How much frustration a ferromagnet on the martini lattice with the short diagonals of its nonagons survives, J = (−1, −1, J₃, −1)

Spins 1/2 sit on the infinite martini lattice with the short diagonals of its nonagons. Its 2D cell has four sites (A, B1 to B3), and B1(0,1) is B1 shifted by (0,1) cells. Each cell's 15 bonds form four symmetry classes:
class 1, J₁ = −1: B1–B2, B1–B3, B2–B3 (making triangles)
class 2, J₂ = −1: A–B1(0,1), A–B2(1,0), A–B3 (making three-arm stars)
class 3, J₃ > 0: B1–B2(1,−1), B1–B3(0,−1), B2–B3(−1,0) (short diagonals, making triangles)
class 4, J₄ = −1: A–B1, A–B1(1,0), A–B2, A–B2(0,1), A–B3(1,0), A–B3(0,1) (short diagonals, making a connected net)
H = Σ J Sᵢ·Sⱼ counts each bond once, with ħ = 1. Bound J₃*, the largest J₃ at which the fully polarized state is a ground state.

Bounds are rounded outwards (lower ones down, upper ones up), and a tiny safety margin can shift even round values. Gaps come from the printed bounds.

Let p₁, p₂, p₃, p₄ average the singlet projector Π = 1/4 − S·S by class. A cell's energy exceeds the polarized state's by 3p₁ + 3p₂ − 3J₃p₃ + 6p₄. Three spins obey aΠ₁₂ + bΠ₂₃ ≥ Π₁₃/(1/a + 1/b) for a, b > 0, like conductances in series. The path B1–A(0,−1)–B2(1,−1) spans a class-3 bond. Sharing each ferromagnetic coupling among that path's symmetry copies gives 1/2 to each of its two class-2 bonds. So J₃* ≥ 1/(2 × 2) = 1/4.

To test magnons of long wavelength, tilt the spins by small angles proportional to u = 0, 0, −1, −1 on A, B1, B2, B3, growing by 0 and 2 per cell along the axes. A bond's Π is then proportional to (Δu)², and by class Σ(Δu)² is 2 × 1² = 2, 2 × 1² + 2² = 6, 2 × 3² = 18 and 4 × 1² = 4. So J₃* ≤ (2 + 6 + 4)/18 = 2/3 < 0.667.

A search for compact bound states of two, three or four magnons found none that beats one magnon.

Spread the coefficients of 3p₁ + 3p₂ − 3J₃p₃ + 6p₄ over a cluster to make an operator W, perhaps with added terms whose weights cancel over equivalent places. If W ≥ 0, then summing its symmetry copies shows that no state lies below the polarized one, so J₃* ≥ J₃. Here are three of 46 clusters tried with tuned weights, each the best trade-off of bound and simplicity in its size range:
I, A with five of its nine neighbours: A, B1(0,1), B3, B2(1,0), B2(0,1), B3(0,1)
II, B1 with its seven neighbours: B1, A(0,−1), B2, B3, A, A(−1,0), B3(0,−1), B2(1,−1)
III, a tetrahedron with six of its twelve neighbours and one further site: A, B1, B2, B3, B3(−1,0), B3(0,−1), A(−1,−1), A(−1,0), A(0,−1), B1(−1,1), B2(1,−1)
The table has the best J₃ at which a search by Newton's method certified each, to 0.001, with the number of free weights in brackets.
cluster | sites | equal weights | tuned weights | added pair terms | added four-site terms | gap relative to 0.667 | seconds
I | 6 | 0.333 | 0.613 (3) | none free | 0.613 (4) | 8.1% | 0.2
II | 8 | 0.199 | 0.639 (6) | 0.649 (7) | 0.652 (23) | 2.2% | 0.8
III | 11 | 0.285 | 0.661 (9) | 0.666 (17) | not run | 0.15% | 2

At J₃ = 0.66, number the sites of III from 1 to 11 and share out these weights evenly:
Π, class 1, total 3: 1.264 over 2–3; 1.736 over 2–4, 3–4
Π, class 2, total 3: −0.857 over 1–4; 0.041 over 2–9, 3–8; 1.922 over 5–8, 6–9; 1.894 over 8–10, 9–11
Π, class 3, total −1.98: −0.697 over 2–6, 3–5; −0.675 over 2–11, 3–10; −0.608 over 5–10, 6–11
Π, class 4, total 6: 1.744 over 1–2, 1–3; 2.216 over 2–8, 3–9; 1.982 over 4–8, 4–9; 0.058 over 5–7, 6–7
Interval Cholesky factorization proves W ≥ 0.00094 outside the polarized multiplet, where it vanishes, so J₃* ≥ 0.66. The table's 0.661 comes from a separate certificate at that J₃, with the weights tuned to seven decimals.

The best lower bound is the table's entry for III with added pair terms, whose certificate isn't printed. So 0.666 ≤ J₃* ≤ 0.667. The two sides are only 0.001 apart.